Ground-state bootstrap of a double well coupled to two harmonic modes

On the whole of ℝ³, with ħ = 1, H = 0.5p_x² + 0.25p_y² + 0.5p_z² + V and
  V = 0.5(x² − 2)² + 0.5(y − x/2)² + (z − x)².
Bound the ground energy E₀ on both sides.

Bounds, including derived ones, are rounded outwards (lower ones down, upper ones up). Widths, growth factors and percentages come from the printed numbers, and keep two significant digits.

Expanded, V = 0.5x⁴ − 0.875x² − 0.5xy − 2xz + 0.5y² + z² + 2. The ground state is invariant under (x, y, z) → (−x, −y, −z). The partial derivatives of V are
  V_x = 2x³ − 1.75x − 0.5y − 2z
  V_y = −0.5x + y
  V_z = −2x + 2z
Stationarity, ⟨[H, O]⟩ = 0, gives
  O = xp_x: ⟨p_x²⟩ = 2⟨x⁴⟩ − 1.75⟨x²⟩ − 0.5⟨xy⟩ − 2⟨xz⟩
  O = yp_y: ⟨p_y²⟩ = −⟨xy⟩ + 2⟨y²⟩
  O = zp_z: ⟨p_z²⟩ = −2⟨xz⟩ + 2⟨z²⟩
  O = 0.5xp_y − yp_x: −2⟨x³y⟩ − 0.25⟨x²⟩ + 2.25⟨xy⟩ + 0.5⟨y²⟩ + 2⟨yz⟩ = 0
  O = xp_z − zp_x: −2⟨x³z⟩ − 2⟨x²⟩ + 3.75⟨xz⟩ + 0.5⟨yz⟩ + 2⟨z²⟩ = 0
So E₀ = ⟨ε⟩, with ε = 1.5x⁴ − 1.75x² − xy − 4xz + y² + 2z² + 2.

Every state has ⟨O†O⟩ ≥ 0, and the ground state also has ⟨O†[H, O]⟩ ≥ 0, as O cannot lower its energy. For O = ∂_x + W, with a polynomial W, these are ⟨P⟩ ≥ 0 and ⟨N⟩ ≥ 0, where
  P = xV_x + W² − W_x, N = ½V_xx − 2WV_x + 0.5W_x² + 0.25W_y² + 0.5W_z², and likewise in the other variables, with their own ⟨p²⟩ from above as the first term of P.

From below:
  O = ∂_x + 1.1x − 0.3y − 0.8z: P₁ = 2x⁴ − 0.54x² − 1.16xy − 3.76xz + 0.09y² + 0.48yz + 0.64z² − 1.1
  O = ∂_y − 0.3x + 1.2y − 0.2z: P₂ = 0.09x² − 1.72xy + 0.12xz + 3.44y² − 0.48yz + 0.04z² − 1.2
  O = ∂_z − 0.8x − 0.2y + z: P₃ = 0.64x² + 0.32xy − 3.6xz + 0.04y² − 0.4yz + 3z² − 1
  ε − 0.5P₁ − 0.25P₂ − 0.5P₃ = 0.5x⁴ − 1.8225x² − 0.15xy − 0.35xz + 0.075y² + 0.08yz + 0.17z² + 3.35
This equals 1.27 + Σ vᵀGv, where the positive pivots of G's Gaussian elimination show that it is a sum of squares:
  v = (x², 1), G = [0.5, −1.01125; −1.01125, 2.08], pivots ≈ 0.50, 0.035
  v = (z, y, x), G = [0.17, 0.04, −0.175; 0.04, 0.075, −0.075; −0.175, −0.075, 0.2], pivots ≈ 0.17, 0.066, 0.0024
Hence E₀ ≥ 1.27.

Give weight 1 to x and weight 2 to y, z and each momentum. Both conditions, for all O up to a total weight, and stationarity, for products of two such O, form a semidefinite program in the moments. Its least and greatest ⟨H⟩ bound E₀, and its duals are checked exactly. The width between the bounds is relative to the zero-point energy, E₀ − min V ≈ 2.43.

constraints | free moments | lower | upper | width | seconds
⟨V⟩ with position moments only | 7 | 0 | none | — | 0.01
weight 2, without ⟨O†[H, O]⟩ ≥ 0 | 6 | 1.43 | none | — | 0.01
weight 2 (8 operators) | 6 | 1.43 | 2.85 | 0.58 | 0.03
weight 3 (14 operators) | 15 | 2.27 | 2.85 | 0.24 | 0.04
weight 4 (35 operators) | 31 | 2.4313 | 2.469 | 0.016 | 0.2
weight 5 (56 operators) | 69 | 2.43396 | 2.4405 | 0.0027 | 1
weight 6 (112 operators) | 107 | 2.43407930 | 2.43407942 | 4.9×10⁻⁸ | 11

Trial states give E₀ ≤ 2.56 (Hartree product) and E₀ ≤ 2.43407964 (34 oscillator states a variable). The bootstrap's upper bound passes the first at weight 4.

With constraints left out at weight 5, each bound's distance from the opposite end of the best interval, [2.43407930, 2.43407942], grows by the factor in brackets:

restriction | lower | upper
momenta appear in no product | 2.30 (×1100) | 2.77 (×52)
no product of two momenta | 2.4274 (×56) | 2.504 (×11)
no O above weight 2 mixes variables | 2.408 (×220) | 2.511 (×12)
no O above weight 2 mixes three variables | 2.43377 (×2.6) | 2.447 (×2.0)
no O of weight 5 acts on z | 2.43333 (×6.3) | 2.458 (×3.7)

The same constraints bound other means. The further columns are uncertified.

mean of | certified at weight 5 | a loose optimum at weight 2, without ⟨O†[H, O]⟩ ≥ 0 | Hartree product state
x² | [1.480, 1.499] | 2.01 | 1.64
y² | [0.646, 0.658] | 0.74 | 0.72
z² | [1.624, 1.653] | 2.06 | 1.81
xy | [0.620, 0.637] | 0.83 | 0.73
yz | [0.606, 0.625] | 0.80 | 0.73
xz | [1.319, 1.343] | 1.79 | 1.45
x⁴ | [3.350, 3.405] | 4.06 | 3.76
p_x² | [1.160, 1.185] | 0.60 | 1.37

The covariance of x and y is in [0.620, 0.637], so they are correlated. A Gaussian with variances 0.18, 0.35 and 0.35, centred at (−1.2, −0.61, −1.2), gives E₀ ≤ 2.581, above the best upper bound by 6.0% of the zero-point energy. The harmonic approximation min V + ½Σω, with min V ≈ 0 and ω ≈ 0.69, 1.24, 3.27, gives 2.6, which is provably too high.